Ternary alloy on the lattice of corner-sharing octahedra: how to share the energy among clusters

The infinite lattice of corner-sharing octahedra consists of the integer points (x, y, z) with exactly one odd coordinate, with metric R² = x² + y² + z². Each site holds an atom X, Y or Z. An X or Y has the energy −μ, and a pair of them has V, labelled by its symmetry class and species. Z has no energy.

class | R² | example | pairs per site
1 | 2 | (1,0,0) to (0,1,0) | 4

Bound the ground-state energy per site, E₀, for (V₁_XX, V₁_YY, V₁_XY, μ_X, μ_Y) = (3, 1, 1, 9, 8), (4, 1, 2, 12, 8) and (10, 1, −5, 9, 8).

With θ and P the fractions of sites and of ordered pairs that hold those species, the energy per site is E = 4V₁_XX P₁_XX + 4V₁_YY P₁_YY + 8V₁_XY P₁_XY − μ_X θ_X − μ_Y θ_Y. If a cluster's energy ε averages to E over its symmetry images, then E₀ ≥ min ε. Equal shares divide each coefficient by the number of such terms in the cluster. Optimized shares, from a linear program, move weight between terms that are congruent under the lattice's symmetries. Consistent marginals also allow differences of congruent products that are not in H, which average to zero too. Every bound is checked exactly on all states. The clusters need not be nested, and a site's letter also stands for its value.

sites | cluster | terms in θ_X, θ_Y, P₁_XX, P₁_YY, P₁_XY | states up to symmetry
4 | a (0,−1,0), b (−1,0,0), c (1,0,0), d (0,1,0) | 4, 4, 4, 4, 8 | 21
6 | a (0,0,−1), b (0,−1,0), c (−1,0,0), d (1,0,0), e (0,1,0), f (0,0,1) | 6, 6, 12, 12, 24 | 56
8 | a (1,0,0), b (0,1,0), c (2,1,0), d (1,2,0), e (0,0,1), f (2,0,1), g (0,2,1), k (2,2,1) | 8, 8, 12, 12, 24 | 954

The 4-site cluster can be checked by hand. The table below lists its states up to symmetry, with their sums of the terms in θ_X, θ_Y, P₁_XX, P₁_YY, P₁_XY, and their energies.
For (3, 1, 1, 9, 8), equal shares for (θ_X, θ_Y, P₁_XX, P₁_YY, P₁_XY) are (−9/4, −2, 3, 1, 1), which gives ε₁ ≥ −9/2.
For (4, 1, 2, 12, 8), equal shares are (−3, −2, 4, 1, 2), which gives ε₂ ≥ −6.
For (10, 1, −5, 9, 8), equal shares are (−9/4, −2, 10, 1, −5), which gives ε₃ ≥ −57/2.

abcd | sums of its terms | 4ε₁ | ε₂ | 4ε₃
ZZZZ | 0, 0, 0, 0, 0 | 0 | 0 | 0
ZZZX | 1, 0, 0, 0, 0 | −9 | −3 | −9
ZZZY | 0, 1, 0, 0, 0 | −8 | −2 | −8
ZZXX | 2, 0, 1, 0, 0 | −6 | −2 | 22
ZZXY | 1, 1, 0, 0, 1 | −13 | −3 | −37
ZZYY | 0, 2, 0, 1, 0 | −12 | −3 | −12
ZXXZ | 2, 0, 0, 0, 0 | −18 | −6 | −18
ZXXX | 3, 0, 2, 0, 0 | −3 | −1 | 53
ZXXY | 2, 1, 0, 0, 2 | −18 | −4 | −66
ZXYZ | 1, 1, 0, 0, 0 | −17 | −5 | −17
ZXYX | 2, 1, 1, 0, 1 | −10 | −2 | −6
ZXYY | 1, 2, 0, 1, 1 | −17 | −4 | −41
ZYYZ | 0, 2, 0, 0, 0 | −16 | −4 | −16
ZYYX | 1, 2, 0, 0, 2 | −17 | −3 | −65
ZYYY | 0, 3, 0, 2, 0 | −16 | −4 | −16
XXXX | 4, 0, 4, 0, 0 | 12 | 4 | 124
XXXY | 3, 1, 2, 0, 2 | −3 | 1 | 5
XXYY | 2, 2, 1, 1, 2 | −10 | −1 | −30
XYYX | 2, 2, 0, 0, 4 | −18 | −2 | −114
XYYY | 1, 3, 0, 2, 2 | −17 | −3 | −65
YYYY | 0, 4, 0, 4, 0 | −16 | −4 | −16

For (3, 1, 1, 9, 8), take species Y at (1,0,0); species X at (0,1,0); otherwise species Z, with periods (2,0,0), (0,2,0), (0,0,2) (3-site cell). Its moments (θ_X, θ_Y, P₁_XX, P₁_YY, P₁_XY) are (1/3, 1/3, 0, 0, 1/6), so E₀ ≤ −13/3. The table gives a lowest state of each cluster under equal shares, and its lower bounds. Gaps, in brackets, are relative to the ordering energy (a uniformly random configuration’s energy minus this one’s), −3 + 13/3 = 4/3. Consistent marginals gain nothing over optimized shares on these clusters. An entry “same” repeats the bound to its left.

sites | lowest state | equal | optimized
4 | ZXXZ | −9/2 (13%) | same
6 | ZXYYXZ | −13/3 | same
8 | ZYYZXXXX | −31/6 (63%) | −13/3

So E₀ = −13/3. On 8 sites equal shares pick ZYYZXXXX, which, averaged over the cluster's symmetries, gives ⟨aʸeˣ⟩ = 1/2 but ⟨aˣeʸ⟩ = 0 (aˣ is 1 if a holds X, and otherwise 0), although these are congruent.

For (4, 1, 2, 12, 8), take the structure found for (3, 1, 1, 9, 8). Its moments are (1/3, 1/3, 0, 0, 1/6), so E₀ ≤ −4. Gaps, in brackets, are relative to the ordering energy, −8/3 + 4 = 4/3. Consistent marginals gain nothing over optimized shares on these clusters.

sites | lowest state | equal | optimized
4 | ZXXZ | −6 (150%) | same
6 | ZZXXZZ | −4 | same
8 | ZZZZXXXX | −6 (150%) | −4

So E₀ = −4. On 8 sites equal shares pick ZZZZXXXX, which gives ⟨aˣ⟩ = 0 but ⟨eˣ⟩ = 1.

For (10, 1, −5, 9, 8), take species X where z ≡ 1 mod 2; otherwise species Y (3-site cell). Its moments are (1/3, 2/3, 0, 1/3, 1/3), so E₀ ≤ −61/3. Gaps, in brackets, are relative to the ordering energy, −47/9 + 61/3 = 136/9. Consistent marginals gain nothing over optimized shares on these clusters.

sites | lowest state | equal | optimized
4 | XYYX | −57/2 (54%) | same
6 | XYYYYX | −61/3 | same
8 | YYYYXXXX | −41/2 (1.1%) | −61/3

So E₀ = −61/3. On 8 sites equal shares pick YYYYXXXX, which gives ⟨aʸbʸ⟩ = 1 but ⟨aʸeʸ⟩ = 0.

The linear programs for the two largest clusters took 0.03 s on 6 sites and 0.4 s on 8 sites.